Rabi model with a Kerr term: which of two sectors lies lower

A doublet (σz = ±1, σ₊ = σ₋† = |↑⟩⟨↓|) couples to an untruncated oscillator a. In units of a's quantum,
H = a†a + 0.25σz + 0.2a†²a² + 0.8(a + a†)(σ₊ + σ₋).
E₁ is the lowest energy among the states that H connects to |0,↓⟩ (no quanta), and E₂ the same for |0,↑⟩. Enclose E₂ − E₁.

Bounds are rounded outwards (lower ones down, upper ones up), and pivots are rounded down. Gaps come from the printed numbers.

First sector. aσ₊ annihilates |0,↓⟩, and a†σ₊ and a†σ₋ alternately generate |0,↓⟩, |1,↑⟩, |2,↓⟩, |3,↑⟩, |4,↓⟩, …. In this chain d(n) = ⟨n|H|n⟩ and β(n) = ⟨n−1|H|n⟩², counting sites from 0.
|2j,↓⟩: d(2j) = 2j − 0.25 + 0.2(2j)(2j−1) = 0.8j² + 1.6j − 0.25, β(2j) = 0.64(2j).
|2j+1,↑⟩: d(2j+1) = (2j+1) + 0.25 + 0.2(2j+1)(2j) = 0.8j² + 2.4j + 1.25, β(2j+1) = 0.64(2j+1).
Thus d = −0.25, 1.25, 2.15, 4.45, 6.15, 9.25, 11.75, 15.65, … and β = 0, 0.64, 1.28, 1.92, 2.56, 3.2, 3.84, 4.48, ….

Second sector. aσ₋ annihilates |0,↑⟩, and a†σ₋ and a†σ₊ alternately generate |0,↑⟩, |1,↓⟩, |2,↑⟩, |3,↓⟩, |4,↑⟩, ….
|2j,↑⟩: d(2j) = 2j + 0.25 + 0.2(2j)(2j−1) = 0.8j² + 1.6j + 0.25, β(2j) = 0.64(2j).
|2j+1,↓⟩: d(2j+1) = (2j+1) − 0.25 + 0.2(2j+1)(2j) = 0.8j² + 2.4j + 0.75, β(2j+1) = 0.64(2j+1).
Thus d = 0.25, 0.75, 2.65, 3.95, 6.65, 8.75, 12.25, 15.15, … and β = 0, 0.64, 1.28, 1.92, 2.56, 3.2, 3.84, 4.48, ….

In the first sector, ψ = (20, −11, 5, −1) has Σψ² = 547 and Σdψ² = −100 + 151.25 + 53.75 + 4.45 = 109.45, and the links subtract 2(220√0.64 + 55√1.28 + 5√1.92) ≥ 490.3, so ⟨H⟩ ≤ (109.45 − 490.3)/547 ≤ −0.696. For any weight q > 0, a link can lower the energy by at most qψ(n)² + (β/q)ψ(n−1)², by a completed square. So H ≥ diag R, with R(n) = d(n) − q(n) − β(n+1)/q(n+1) and q(0) = 0. In the second sector, q(2j) = 1.25(2j) and q(2j+1) = 1.25(2j+1) give
R(2j) = 0.8j² + 1.6j + 0.25 − 1.25(2j) − 0.512 = 0.8j² − 0.9j − 0.262,
R(2j+1) = 0.8j² + 2.4j + 0.75 − 1.25(2j+1) − 0.512 = 0.8j² − 0.1j − 1.012.
Beyond site 4, R(n) ≥ R(5) = 1.988 ≥ x = −0.537, so there the pivots of H − x, eliminated inwards by p(n) = d(n) − x − β(n+1)/p(n+1), are at least q(n). From q(5) = 6.25, rounding down:
p(4): 7.187 − 3.2/6.25 → 6.675
p(3): 4.487 − 2.56/6.675 → 4.103
p(2): 3.187 − 1.92/4.103 → 2.719
p(1): 1.287 − 1.28/2.719 → 0.816
p(0): 0.787 − 0.64/0.816 → 0.002
All are positive, so E₂ ≥ −0.537 > −0.696 ≥ E₁.

Conversely, for E₂, ψ = (50, −49, 20, −7, 2) has Σψ² = 5354 and Σdψ² = 625 + 1800.75 + 1060 + 193.55 + 26.6 = 3705.9, and the links subtract 2(2450√0.64 + 980√1.28 + 140√1.92 + 14√2.56) ≥ 6570.2, so ⟨H⟩ ≤ (3705.9 − 6570.2)/5354 ≤ −0.534. For E₁, q(2j) = 1.25(2j) and q(2j+1) = 1.25(2j+1) give
R(2j) = 0.8j² + 1.6j − 0.25 − 1.25(2j) − 0.512 = 0.8j² − 0.9j − 0.762,
R(2j+1) = 0.8j² + 2.4j + 1.25 − 1.25(2j+1) − 0.512 = 0.8j² − 0.1j − 0.512.
Beyond site 3, R(n) ≥ R(4) = 0.638 ≥ x = −0.701, and from q(4) = 5:
p(3): 5.151 − 2.56/5 → 4.639
p(2): 2.851 − 1.92/4.639 → 2.437
p(1): 1.951 − 1.28/2.437 → 1.425
p(0): 0.451 − 0.64/1.425 → 0.001
Hence 0.159 ≤ E₂ − E₁ ≤ −0.534 + 0.701 = 0.167.

With more digits, and the two gaps' sum relative to the splitting of about 0.163:
last site kept | E₁ | E₂ | both gaps/splitting | decided | time
1 | [−0.87, −0.59] | [−0.56, −0.33] | 3.1 | yes | 7 ms
2 | [−0.705, −0.682] | [−0.540, −0.504] | 0.36 | yes | 9 ms
3 | [−0.6995, −0.6974] | [−0.5369, −0.5325] | 0.040 | yes | 7 ms
4 | [−0.69901, −0.69888] | [−0.53564, −0.53539] | 0.0023 | yes | 7 ms
5 | [−0.6989655, −0.6989610] | [−0.5355622, −0.5355524] | 8.8e-5 | yes | 8 ms
So 0.163398 ≤ E₂ − E₁ ≤ 0.163414 from the last row, against 0.5 without the coupling. The last row's upper states have ⟨a†a⟩ ≈ 0.337 and ⟨σz⟩ ≈ −0.538, against ⟨a†a⟩ ≈ 0.632 and ⟨σz⟩ ≈ 0.086 (uncertified).

With the couplings scaled by λ:
λ | E₂ − E₁
0.25 | [0.452, 0.453]
0.5 | [0.353, 0.354]
0.75 | [0.250, 0.251]
1 | [0.163, 0.164]
1.25 | [0.0986, 0.0987]
1.5 | [0.0554, 0.0555]
2 | [0.0139, 0.0140]